Exactly solvable pieces for the spin-1/2 Heisenberg model on the J₁–J₂ honeycomb lattice, J = (1, 3/4)

Spins 1/2 sit on the infinite J₁–J₂ honeycomb lattice. Its 2D cell has two sites (A1, A2), and A2(−1,0) is A2 shifted by (−1,0) cells. Each cell's nine bonds form two symmetry classes:
class 1, J₁ = 1: A1–A2, A1–A2(−1,0), A1–A2(0,−1) (first neighbours, making a connected net)
class 2, J₂ = 3/4: A1–A1(1,0), A1–A1(0,1), A1–A1(1,−1), A2–A2(1,0), A2–A2(0,1), A2–A2(1,−1) (second neighbours, making separate nets)
H = Σ J Sᵢ·Sⱼ counts each bond once, with ħ = 1. Bound the ground-state energy per site, e.

Decimal bounds are rounded outwards (lower ones down, upper ones up). Gaps and percentages come from the printed numbers.

Let cₖ be the mean of ⟨S·S⟩ over class k. The classes have 3/2 and 3 bonds per site, so e = (3/2)c₁ + (9/4)c₂. An operator inequality on a small piece, averaged over its symmetry copies, constrains c₁ and c₂ in any state. Minimizing e under such constraints gives a lower bound. A piece's sites are numbered as listed, and a sum of spins shares its letter with its quantum number.

Single bonds allow −3/4 ≤ c₁, c₂ ≤ 1/4, so e ≥ −45/16, with the optimum c = (−3/4, −3/4).

Stars.
(a) On the four-arm star {A1, A2, A1(1,0), A2(−1,0), A2(0,−1)}, K = S₂+S₃+S₄+S₅ and T = S₁+K give S₁·K = (1/2)T(T+1) − (1/2)K(K+1) − 3/8, with minimum −3/2 at (K, T) = (2, 3/2) (next −1 at (1, 1/2), then 0 at (0, 1/2)). Its bonds 1–2, 1–4, 1–5 (class 1) and 1–3 (class 2) give 3c₁ + c₂ ≥ −3/2, which the last optimum's −3 violates.
(b) On the nine-arm star {A1, A2, A1(1,0), A1(−1,0), A1(0,1), A1(0,−1), A2(−1,0), A2(0,−1), A1(1,−1), A1(−1,1)}, K = S₂+…+S₁₀ and T = S₁+K give S₁·K = (1/2)T(T+1) − (1/2)K(K+1) − 3/8, with minimum −11/4 at (K, T) = (9/2, 4) (next −9/4 at (7/2, 3), then −7/4 at (5/2, 2)). Its bonds 1–2, 1–7, 1–8 (class 1) and 1–3, 1–4, 1–5, 1–6, 1–9, 1–10 (class 2) give 3c₁ + 6c₂ ≥ −11/4, which the last optimum's −27/4 violates.
By (a) and (b), e = (3/20)(3c₁ + c₂) + (7/20)(3c₁ + 6c₂) ≥ −9/40 − 77/80 = −19/16, now at c = (−5/12, −1/4).

Simplices.
(c) On the triangle {A1, A1(1,0), A1(1,−1)}, T = S₁+S₂+S₃ gives S₁·S₂ + S₁·S₃ + S₂·S₃ = (1/2)T(T+1) − 9/8, with minimum −3/4 at T = 1/2 (next 3/4 at 3/2). Its three bonds of class 2 give 3c₂ ≥ −3/4, which the last optimum's −3/4 just meets.
(d) The triangle {A1, A2, A1(1,0)} has the levels of (c). Its bonds 1–2, 2–3 (class 1) and 1–3 (class 2) give 2c₁ + c₂ ≥ −3/4, which the last optimum's −13/12 violates.
By (c) and (d), e = (1/2)(3c₂) + (3/4)(2c₁ + c₂) ≥ −3/8 − 9/16 = −15/16, now at c = (−1/4, −1/4).

Complete multipartite pieces gain nothing, as c = (−1/4, −1/4) still satisfies all 3 inequalities kept for these pieces, which aren't listed here.

Pieces with weighted inner bonds.
(e) On the 6-site piece {A1, A2, A1(1,0), A1(0,1), A2(−1,0), A2(0,−1)}, K = S₃+S₄, L = S₅+S₆, M = K+L and T = S₁+S₂+M give S₁·S₂ + S₁·M + S₂·M + S₅·S₆ + S₃·S₄ = (1/2)T(T+1) − (1/2)M(M+1) + (1/2)L(L+1) + (1/2)K(K+1) − 9/4, with minimum −9/4 at (K, L, M, T) = (0, 0, 0, 0), (0, 1, 1, 0) and (1, 1, 2, 1) (next −5/4), up to swapping like groups of sites. Its five class-1 and six class-2 bonds give 5c₁ + 6c₂ ≥ −9/4, which the last optimum's −11/4 violates.
(f) On the three-triangle windmill {A1, A1(1,0), A1(0,1), A1(−1,0), A1(−1,1), A1(0,−1), A1(1,−1)}, K = S₂+S₃, L = S₄+S₅, M = S₆+S₇, N = K+L+M and T = S₁+N give 2S₁·N + S₆·S₇ + S₄·S₅ + S₂·S₃ = T(T+1) − N(N+1) + (1/2)M(M+1) + (1/2)L(L+1) + (1/2)K(K+1) − 3, with minimum −13/4 at (K, L, M, N, T) = (0, 0, 1, 1, 1/2), (0, 1, 1, 2, 3/2) and (1, 1, 1, 3, 5/2) (next −9/4), up to swapping like groups of sites. Its nine bonds of class 2, counted with their weights, give 15c₂ ≥ −13/4, which the last optimum's −15/4 violates.
By (e) and (f), e = (3/10)(5c₁ + 6c₂) + (3/100)(15c₂) ≥ −27/40 − 39/400 = −309/400, now at c = (−19/100, −13/60).

Trial states give upper bounds.
Point the spins in a plane, with A1 at 0°, A2 at 0°, and turn them by 150° and 210° per cell along the two axes. Then c₁ = (1/12)cos 0° + (1/6)cos 150° and c₂ = (1/12)cos 60° + (1/6)cos 150°, so e ≤ −0.3225.
Put A2 down and A1 up, reversing with each step along the second axis. Then 2 of 3 and 4 of 6 bonds are antiparallel, so c = (−1/12, −1/12) and e ≤ −5/16 = −0.3125.
On each antiparallel bond, with i up and j down, now apply exp(−2iθ SˣᵢSʸⱼ), and write s = sin θ, u = cos θ. These gates commute, and a partner of spin S shortens a site's mean spin by u^(2S). Summing 2S over a site's partners gives m = 6. With g = uᵐ⁻¹, a gated bond's ⟨S·S⟩ is multiplied by gᵢgⱼ + s(gᵢ + gⱼ), and any other's by u^(2S) for each partner that its ends don't share:
  c₁ = (1/12)u⁴ − (1/6)u¹⁰ − (1/3)su⁵
  c₂ = (1/12)u⁶ − (1/6)u¹⁰ − (1/3)su⁵
At s = 0.22, c ≈ (−0.1194, −0.1230) and e ≤ −0.4558.
Or isolate the bond {A1, A2}, repeated in every cell. Rotation-averaged ground states make all other bonds vanish. So e ≤ (−3/4)/2 = −3/8 = −0.375.

Each row keeps the pieces above it, except in the last column. Gaps run from the exact fractions above to the −0.4558 of the gated state, relative to its magnitude.
pieces added | inequalities kept for these pieces (the strongest for each left side) | e ≥ | gap | e ≥ from these and single bonds
single bonds | 4 | −2.8125 | 517% | −2.8125
stars | 7 | −1.1875 | 161% | −1.1875
simplices | 3 | −0.9375 | 106% | −0.9375
complete multipartite pieces | 3 | −0.9375 | 106% | −1.1250
pieces with weighted inner bonds | 59 | −0.7725 | 69% | −0.7725
The last column also rests on:
  4c₂ ≥ −2, from equal weights on the square {A1, A1(1,0), A1(0,1), A1(1,−1)} (opposite corners first)
  4c₁ + 4c₂ ≥ −2, from equal weights on the square pyramid {A2, A1, A2(1,−1), A1(1,0), A2(0,−1)}
  for complete multipartite pieces, e = (3/16)(4c₂) + (3/8)(4c₁ + 4c₂) ≥ −3/8 − 3/4 = −9/8
Of the inequalities kept in all rows together, 64 aren't printed above, as no bound in the table needs them.

So −0.7725 ≤ e ≤ −0.4558. The gated state leaves slack 0.9150 in (e) and 1.4050 in (f). Multiplied by 3/10 and 3/100, that is 87% and 13% of the gap of 0.3167. With e ≤ −0.4558, single bonds and the lettered inequalities force −0.411 ≤ c₁ ≤ 0.022; −0.217 ≤ c₂ ≤ 0.072.

Varying J₂ alone also uses:
  9c₁ + 3c₂ ≥ −3, from weights 3 (1–2, 1–3, 1–4) and 1 (2–3, 2–4, 3–4) on the tetrahedron {A1, A2, A2(−1,0), A2(0,−1)}
  7c₁ + 4c₂ ≥ −9/4, from weights 3 (1–2) and 1 (1–3, 1–4, 1–5, 1–6, 2–3, 2–4, 2–5, 2–6) on the 6-site piece {A1, A2, A1(1,0), A1(0,1), A2(−1,0), A2(0,−1)}
The bound is then a broken line:
J₂ | optimal c | e ≥
0 to 1/6 | (−5/12, 1/4) | −5/8 + (3/4)J₂
1/6 to 2/7 | (−7/20, 1/20) | −21/40 + (3/20)J₂
2/7 to 3/5 | (−9/44, −9/44) | −27/88 − (27/44)J₂
3/5 to 2 | (−19/100, −13/60) | −57/200 − (13/20)J₂